Bounds on the spread of a 3e′ hole in sulfur trioxide

Sulfur trioxide, SO₃, is trigonal planar, in the yz plane with one bond along z. It has S–O = 1.45 Å. Ĥ is the Coulomb Hamiltonian of 24 electrons (16 more are frozen) in 14 orbitals: 4a₁′² 3e′⁴ 5a₁′² 4e′⁴ 2a₂″² 5e′⁴ 1e″⁴ 1a₂′² of Hartree–Fock (RHF) in cc-pVDZ, and the lowest 2 of the 4 virtual combinations closest to the STO-3G space. Its rounded integrals define a finite-basis problem, not the continuum one. Energies are in eV, with totals counted from E(RHF) = −621.988 Eh. The Fock levels are 4a₁′ −42.80 (61% on O), 3e′ −38.92 (78% on O), 5a₁′ −23.85 (79% on O), 4e′ −20.15 (78% on O), 2a₂″ −20.12 (51% on O), 5e′ −16.43 (100% on O), 1e″ −15.16 (100% on O), 1a₂′ −14.42 (100% on O), 3a₂″ 2.08 (51% on S) and 6a₁′ 6.68 (60% on O). Percentages are uncertified weights of orbitals on sets of like atoms and, below, of vectors in excitations i → a of the RHF determinant (only the largest are listed).

ψ is the lowest of 861 ¹A₁ states (in C₂v). An electron is suddenly removed from 3e′. Bound the probability F(t) that the ion is left less than t above ψ, from k Lanczos steps on the normalized hole state. Their diagonal and off-diagonal elements a_k and b_k are fixed by its first 2k energy moments (ψ comes from an untimed, verified diagonalization). Bounds are rounded outwards. Widths are taken from the printed bounds; other table entries, intermediate steps and diagnostics use unrounded values.

The 3e′ spin orbital has occupation 0.9989, and its hole spreads over 4810 ²B₂ states with mean a₁ = 38.932, against Koopmans' 38.92. The variance, b₁² = 6.948², is 20% 3e′ 1e″ → 3a₂″, 17% 4a₁′ 1e″ → 3a₂″ and 8.1% 4a₁′ 3e′ → 6a₁′. By Cantelli, F(31) ≤ 6.948²/(6.948² + 7.932²) ≈ 0.435 and F(55) ≥ 16.068²/(6.948² + 16.068²) ≈ 0.842.

With a₂ = 60.276 and b₂ = 16.842, the orthonormal polynomials at t = 43 are p₁ = 4.068/6.948 = 0.5855 and p₂ = (−17.276×0.5855 − 6.948)/16.842 = −1.0131. So a line at 43 can hold at most 1/(1 + 0.5855² + 1.0131²) ≈ 0.423. It does so when the Lanczos matrix is extended to 3×3 with the diagonal element 43 − 16.842×0.5855/(−1.0131) ≈ 52.7, which gives the rounded weights 0.5547 at 34.3, 0.4221 at 43 and 0.0233 at 74.6. By the Chebyshev–Markov–Stieltjes inequalities, its weight below t, without and with that line, encloses the true one: F(43) is in [0.554, 0.977]. No gap is needed.

The chain goes on with (a, b) = (70.0, 23.7), (69.3, 31.3), …, and 32 steps take 610 ms. The table bounds F(t), and its last row the most that any cell of a fine partition of the energy axis can hold:
t | k = 1 | k = 2 | k = 4 | k = 8 | k = 16 | k = 32
31 | [0, 0.435] | [0, 0.210] | [0, 0.114] | [0, 0.076] | [0.001, 0.052] | [0.003, 0.021]
35 | [0, 0.758] | [0, 0.663] | [0, 0.636] | [0.001, 0.563] | [0.014, 0.452] | [0.075, 0.312]
37 | [0, 0.929] | [0, 0.928] | [0.036, 0.882] | [0.074, 0.854] | [0.126, 0.814] | [0.187, 0.731]
39 | [0, 1] | [0.117, 0.965] | [0.272, 0.930] | [0.373, 0.907] | [0.488, 0.882] | [0.674, 0.849]
41 | [0.081, 1] | [0.367, 0.973] | [0.486, 0.950] | [0.592, 0.924] | [0.700, 0.900] | [0.794, 0.868]
43 | [0.255, 1] | [0.554, 0.977] | [0.620, 0.962] | [0.713, 0.935] | [0.790, 0.911] | [0.827, 0.891]
47 | [0.573, 1] | [0.741, 0.986] | [0.767, 0.977] | [0.824, 0.954] | [0.858, 0.933] | [0.878, 0.920]
55 | [0.842, 1] | [0.866, 0.998] | [0.893, 0.993] | [0.904, 0.989] | [0.921, 0.981] | [0.932, 0.971]
any one line | ≤ 1 | ≤ 0.95 | ≤ 0.86 | ≤ 0.80 | ≤ 0.70 | ≤ 0.59

Diagonalization (uncertified) finds the main lines 0.098 at 34.08 (22% 5a₁′ 1e″ → 3a₂″), 0.053 at 36.85 (12% 2a₂″ 5e′ 1a₂′ → 3a₂″ 6a₁′), 0.21 at 37.17 (20% 3e′ hole) and 0.063 at 37.29 (7.7% 4e′ 5e′ 1e″ → 3a₂″ 6a₁′). The widest interval left, at t = 37, is 0.15 eV from the line at 36.85. No line has half the weight, but 32 steps do not prove it.

For each hole, the same bounds on F at a window's two ends bound the weight in it:
hole | occupation | a₁ | b₁ | k | heaviest Ritz line | window | weight in it
4a₁′ | 0.999 | 42.67 | 6.30 | 32 | 0.621 at 40.43 | 38 to 42 | [0.505, 0.737]
3e′ | 0.999 | 38.93 | 6.95 | 32 | 0.573 at 37.45 | 35 to 39 | [0.362, 0.773]
5a₁′ | 0.997 | 23.99 | 6.81 | 32 | 0.682 at 20.82 | 19 to 23 | [0.726, 0.760]
4e′ | 0.997 | 20.23 | 6.54 | 32 | 0.798 at 17.64 | 16 to 20 | [0.797, 0.800]
2a₂″ | 0.992 | 20.15 | 5.37 | 32 | 0.809 at 17.95 | 16 to 20 | [0.811, 0.812]
5e′ | 0.996 | 16.64 | 6.58 | 32 | 0.858 at 14.41 | 12 to 16 | [0.857, 0.858]
1e″ | 0.986 | 15.43 | 6.57 | 32 | 0.892 at 13.45 | 11 to 15 | [0.891, 0.893]
1a₂′ | 1.000 | 14.58 | 6.78 | 32 | 0.897 at 12.47 | 10 to 14 | [0.896, 0.898]